A sum of squares for free fermions on a graph of seven sites and ten bonds

The c are fermion operators, and n = c†c. There are N particles. Enclose the lowest eigenvalue E₀ of
  (a) H = −n₁ − n₅ − n₇ − (2c†₁c₂ + 2c†₁c₃ + c†₂c₄ + c†₂c₅ + c†₃c₅ + c†₃c₆ + c†₄c₅ + 2c†₄c₇ + c†₅c₆ + 2c†₆c₇ + h.c.); N = 5
  (b) H = 2n₁ + 2n₅ + 2n₇ + (2c†₁c₂ + 2c†₁c₃ − c†₂c₄ + 2c†₂c₅ + 2c†₃c₅ − c†₃c₆ + 2c†₄c₅ + 2c†₄c₇ + 2c†₅c₆ + 2c†₆c₇ + h.c.); N = 3

Bounds are rounded outwards (lower ones down, upper ones up). Unless stated otherwise, percentages come from the rounded numbers as printed.

(a) The aim is to write the energy as a constant plus squares A†A, whose means cannot be negative. H is unchanged by complex conjugation and the site permutations (2 3)(4 6) and (1 7)(2 4)(3 6). Average the ground state over the group that these generate, and write ≃ between operators that then have equal means. Then H ≃ −2n₁ − n₅ − 16c†₁c₂ − 4c†₂c₄ − 8c†₂c₅. Take
  A₁ = c₁ − 2c₂ − 2c₃ + 2c₄ + 2c₆ − 3c₇
    A₁†A₁ = n₁ + 4n₂ + 4n₃ + 4n₄ + 4n₆ + 9n₇ − (2c†₁c₂ + 2c†₁c₃ − 2c†₁c₄ − 2c†₁c₆ + 3c†₁c₇ − 4c†₂c₃ + 4c†₂c₄ + 4c†₂c₆ − 6c†₂c₇ + 4c†₃c₄ + 4c†₃c₆ − 6c†₃c₇ − 4c†₄c₆ + 6c†₄c₇ + 6c†₆c₇ + h.c.) ≃ 10n₁ + 16n₂ − 32c†₁c₂ + 32c†₁c₄ − 6c†₁c₇ + 16c†₂c₃ − 16c†₂c₄ − 16c†₂c₆
  A₂ = 8c†₂ − c†₃ + 6c†₄ + 11c†₅
    A₂†A₂ = 222 − 64n₂ − n₃ − 36n₄ − 121n₅ + (8c†₂c₃ − 48c†₂c₄ − 88c†₂c₅ + 6c†₃c₄ + 11c†₃c₅ − 66c†₄c₅ + h.c.) ≃ 222 − 101n₂ − 121n₅ + 16c†₂c₃ − 96c†₂c₄ − 286c†₂c₅ + 12c†₂c₆
  A₃ = c†₂ + 16c†₄ + c†₆ + 16c†₇
    A₃†A₃ = 514 − n₂ − 256n₄ − n₆ − 256n₇ − (16c†₂c₄ + c†₂c₆ + 16c†₂c₇ + 16c†₄c₆ + 256c†₄c₇ + 16c†₆c₇ + h.c.) ≃ 514 − 256n₁ − 258n₂ − 544c†₁c₂ − 32c†₁c₄ − 32c†₂c₃ − 32c†₂c₄ − 2c†₂c₆
  (Σn − 5) ≃ −5 + 2n₁ + 4n₂ + n₅, whose mean is 0
Let W = A₁†A₁ + A₂†A₂ + A₃†A₃ + 87(Σn − 5), and compare it with the energy term by term:
operator | coefficient in W | in 36H
c†₁c₂ | −32 − 544 = −576 | −576
c†₂c₄ | −16 − 96 − 32 = −144 | −144
c†₂c₅ | −286 | −288
n₁ | 10 − 256 + 87·2 = −72 | −72
n₅ | −121 + 87 = −34 | −36
c†₁c₄ | 32 − 32 = 0 | 0
c†₁c₇ | −6 | 0
n₂ | 16 − 101 − 258 + 87·4 = 5 | 0
c†₂c₃ | 16 + 16 − 32 = 0 | 0
c†₂c₆ | −16 + 12 − 2 = −6 | 0
1 | 222 + 514 + 87·(−5) = 301 | 0
So 36H ≃ W − 301 − 5n₂ − 2n₅ + 6c†₁c₇ − 2c†₂c₅ + 6c†₂c₆. As ⟨W⟩ ≥ 0 and products of n's have means in [0, 1] and the other terms in [−½, ½], E₀ ≥ (−301 − 5 − 2 − 3 − 1 − 3)/36 = −35/4 = −8.75.

For an upper bound, fill the orthogonal orbitals (−1, 0, −1, 0, 0, 1, 1), (0, 1, −1, 1, 0, −1, 0), (−1, 0, 0, 0, 2, 0, −1), (−1, −2, 1, 2, 0, −1, 1) and (1, 1, 1, 1, 1, 1, 1). Then γᵢⱼ = ⟨c†ᵢcⱼ⟩ is the sum of vᵢvⱼ/|v|² over the orbitals v, so γ₁₁ = γ₇₇ = 9/14, γ₂₂ = γ₃₃ = γ₄₄ = γ₆₆ = 61/84, γ₅₅ = 17/21, γ₁₂ = γ₁₃ = γ₄₇ = γ₆₇ = 13/42, γ₂₄ = γ₃₆ = 5/84, γ₂₅ = γ₃₅ = γ₄₅ = γ₅₆ = 1/7. This gives −16·(13/42) − 4·(5/84) − 8·(1/7) = −19/3 from the hopping and −2·(9/14) − 17/21 = −44/21 from the site terms. So ⟨H⟩ = −59/7 ≤ −8.4285.

Hence −8.75 ≤ E₀ ≤ −8.4285, a gap of 5.1% of the energy that the trial state gains by hopping (6.333). Numerically (uncertified) E₀ ≈ −8.4641, so the lower bound has 89% of the slack. Of the unrounded lower bound's slack in the ground state, in shares rounded to add up, the squares in turn hold 13%, 2%, under 1%, and the leftover terms 85%.

(b) Average as before. Then H ≃ 4n₁ + 2n₅ + 16c†₁c₂ − 4c†₂c₄ + 16c†₂c₅. Take
  A₁ = c₂ − 3c₄ − c₅ − 4c₆ − 6c₇
    A₁†A₁ = n₂ + 9n₄ + n₅ + 16n₆ + 36n₇ − (3c†₂c₄ + c†₂c₅ + 4c†₂c₆ + 6c†₂c₇ − 3c†₄c₅ − 12c†₄c₆ − 18c†₄c₇ − 4c†₅c₆ − 6c†₅c₇ − 24c†₆c₇ + h.c.) ≃ 36n₁ + 26n₂ + n₅ + 84c†₁c₂ − 12c†₁c₄ + 12c†₁c₅ + 24c†₂c₃ − 6c†₂c₄ + 12c†₂c₅ − 8c†₂c₆
  A₂ = 2c₂ + 3c₅ + 2c₆
    A₂†A₂ = 4n₂ + 9n₅ + 4n₆ + (6c†₂c₅ + 4c†₂c₆ + 6c†₅c₆ + h.c.) ≃ 8n₂ + 9n₅ + 24c†₂c₅ + 8c†₂c₆
  A₃ = c†₃ + c†₄ − c†₅ + 2c†₆ − c†₇
    A₃†A₃ = 8 − n₃ − n₄ − n₅ − 4n₆ − n₇ − (c†₃c₄ − c†₃c₅ + 2c†₃c₆ − c†₃c₇ − c†₄c₅ + 2c†₄c₆ − c†₄c₇ − 2c†₅c₆ + c†₅c₇ − 2c†₆c₇ + h.c.) ≃ 8 − n₁ − 6n₂ − n₅ + 6c†₁c₂ + 2c†₁c₄ − 2c†₁c₅ − 4c†₂c₃ − 4c†₂c₄ + 8c†₂c₅ − 2c†₂c₆
  (Σn − 3) ≃ −3 + 2n₁ + 4n₂ + n₅, whose mean is 0
Let W = 2A₁†A₁ + 5A₂†A₂ + 12A₃†A₃ − 5(Σn − 3):
operator | in W | in 15H
c†₁c₂ | 2·84 + 12·6 = 240 | 240
c†₂c₄ | 2·(−6) + 12·(−4) = −60 | −60
c†₂c₅ | 2·12 + 5·24 + 12·8 = 240 | 240
n₁ | 2·36 + 12·(−1) − 5·2 = 50 | 60
n₅ | 2 + 5·9 + 12·(−1) − 5 = 30 | 30
n₂ | 2·26 + 5·8 + 12·(−6) − 5·4 = 0 | 0
c†₂c₆ | 2·(−8) + 5·8 + 12·(−2) = 0 | 0
c†₁c₄ | 2·(−12) + 12·2 = 0 | 0
c†₂c₃ | 2·24 + 12·(−4) = 0 | 0
c†₁c₅ | 2·12 + 12·(−2) = 0 | 0
1 | 12·8 − 5·(−3) = 111 | 0
So 15H ≃ W − 111 + 10n₁. Thus E₀ ≥ −37/5 = −7.4.

For an upper bound, fill the orthogonal orbitals (−1, 0, 2, −2, 0, 0, 1), (−2, 4, 1, 2, −2, −1, 0) and (0, −1, 2, 1, −2, 4, −2). Then γ₁₁ = γ₇₇ = γ₂₄ = γ₃₆ = 7/30, γ₂₂ = γ₃₃ = γ₄₄ = γ₆₆ = 17/30, γ₅₅ = 4/15, γ₁₂ = γ₁₃ = γ₄₇ = γ₆₇ = −4/15, γ₂₅ = γ₃₅ = γ₄₅ = γ₅₆ = −1/5. This gives 16·(−4/15) − 4·(7/30) + 16·(−1/5) = −42/5 from the hopping and 4·(7/30) + 2·(4/15) = 22/15 from the site terms. So ⟨H⟩ = −104/15 ≤ −6.9333.

Hence −7.4 ≤ E₀ ≤ −6.9333, a gap of 5.6% of the energy that the trial state gains by hopping (8.4). Numerically E₀ ≈ −6.9958, so the lower bound has 87% of the slack. The squares hold 44%, 2%, 10%, and the leftover terms 44%.